A Landau-level droplet of seven bosons at L = 15 with Coulomb repulsion: bounds from smaller clusters

Seven bosons in the plane are restricted to one Landau level, with orbitals of angular momentum 0, 1, 2, … and total angular momentum L = 15, which leaves 131 states. A pair of relative angular momentum m (even) has the energy V_m = (2m − 1)!!/(2m)!!, which is 1/r in the lowest level, scaled. Bound the least interaction energy E.

Bounds are rounded outwards (lower ones down, upper ones up), the certificate's constant down, and the first term of each S(x) up. Gaps come from the printed numbers.

The energy is Σ V_m n_m, where n_m ≥ 0 is the mean number of pairs with that m, so conditions on the n_m bound it from below. The m of the 21 pairs sum to 7/2 times the part of L that isn't in the centre of mass, so Σ m n_m ≤ 7·15/2 = 52.5, a mean m ≤ 5/2. The optimum, on the convex hull of V_m, is n₂ = 15.75 and n₄ = 5.25, with V₂ = 3/8 and V₄ = 35/128, so E ≥ 15.75·(3/8) + 5.25·(35/128) → 7.34.

The guiding-centre structure factor at wave number √x is a mean square. Averaged over directions, that says S(x) = 3.5 exp(x/2) + Σ n_m L_m(x) ≥ 0, with Laguerre's L_m. With the first term rounded up, that optimum has S(1.2) ≈ 6.38 + 15.75·(−0.680) + 5.25·(−0.546) ≈ −7.2. Imposing it at 19 points up to x = 5 gives 9.13, at n₀ ≈ 3.00, n₂ ≈ 13.88 and n₆ ≈ 4.12 (rounded afterwards). The rounded certificate is V_m ≥ 0.7286 − 0.085 m + 0.27 L_m(1.2) for m = 0, 2, …, 14, so E ≥ 21·0.7286 − 0.085·52.5 − 0.27·6.38 ≥ 9.11. The unrounded certificate, which isn't printed, proves the stronger 9.13.

Clusters give another bound. Let e_k(M) be the least energy of k particles with angular momentum M. Any k of the seven have the same energy per pair as the whole, and a mean internal M ≤ 15(k − 1)/6, so the lower convex hull of e_k over all M ≤ 15 bounds that energy. Only M near the mean are listed, but the hull also takes in the others, bounded by diagonalization or by the hull for k − 1.
k = 3, mean M ≤ 5: for M = 0 to 10, e₃ ≥ 3, 3, 2.0625, 1.5937, 1.5937, 1.5395, 0.9897, 0.9897, 0.9259, 0.8102, 0.8102. The one internal state at M = 3 has (3 V₀ + 9 V₂)/4. The hull rests on M = 3 and 6, so E ≥ (21/3)·[(1/3)·1.5937 + (2/3)·0.9897] ≥ 8.33.
k = 4, mean M ≤ 15/2: for M = 3 to 12, e₄ ≥ 4.1249, 3.4999, 3.4999, 2.9901, 2.8753, 2.4446, 2.4446, 2.3707, 2.3125, 1.8092. The hull rests on M = 4 and 8, so E ≥ (21/6)·[(1/8)·3.4999 + (7/8)·2.4446] ≥ 9.01.
k = 5, mean M ≤ 10: for M = 5 to 15, e₅ ≥ 6.0937, 6.0172, 5.738, 5.028, 4.8664, 4.5121, 4.5121, 4.048, 4.0299, 3.8939, 3.4908. The hull rests on M = 10, so E ≥ (21/10)·4.5121 ≥ 9.47.
k = 6, mean M ≤ 25/2: for M = 8 to 15, e₆ ≥ 8.6885, 8.2104, 7.7166, 7.596, 7.0676, 7.0676, 6.632, 6.2516. The hull rests on M = 12 and 15, so E ≥ (21/15)·[(5/6)·7.0676 + (1/6)·6.2516] ≥ 9.70.

From above, the best single configuration, in the orbitals 0² 3⁵ (exponents are occupations), has n₀, n₂, …, n₁₄ ≈ 6.63, 9.38, 1.88, 3.13, 0, 0, 0, 0 and, from all its unrounded n_m, E ≤ 11.36. Diagonalization gives 4.46, 10.88, 2.38, 2.57, 0.64, 0.07, 0.0008, 2×10⁻⁸ and E ≤ 9.91.
bound | largest matrix | E ≥ | gap/9.91 | time
pairs | 1 | 7.34 | 26% | –
pairs and S(x) | 1 | 9.13 | 7.9% | 2 ms
k = 3 | 14 | 8.33 | 16% | 8 ms
k = 4 | 34 | 9.01 | 9.1% | 7 ms
k = 5 | 84 | 9.47 | 4.4% | 10 ms
k = 6 | 110 | 9.70 | 2.1% | 10 ms

For L = 12 to 17, the best of these methods, rerun at each L, put E in [10.80, 10.98], [10.42, 10.90], [10.04, 10.24], [9.70, 9.91], [9.38, 9.81], [9.06, 9.43]. So it falls strictly on reaching L = 14 and 15, where the lowest state can't be a centre-of-mass excitation.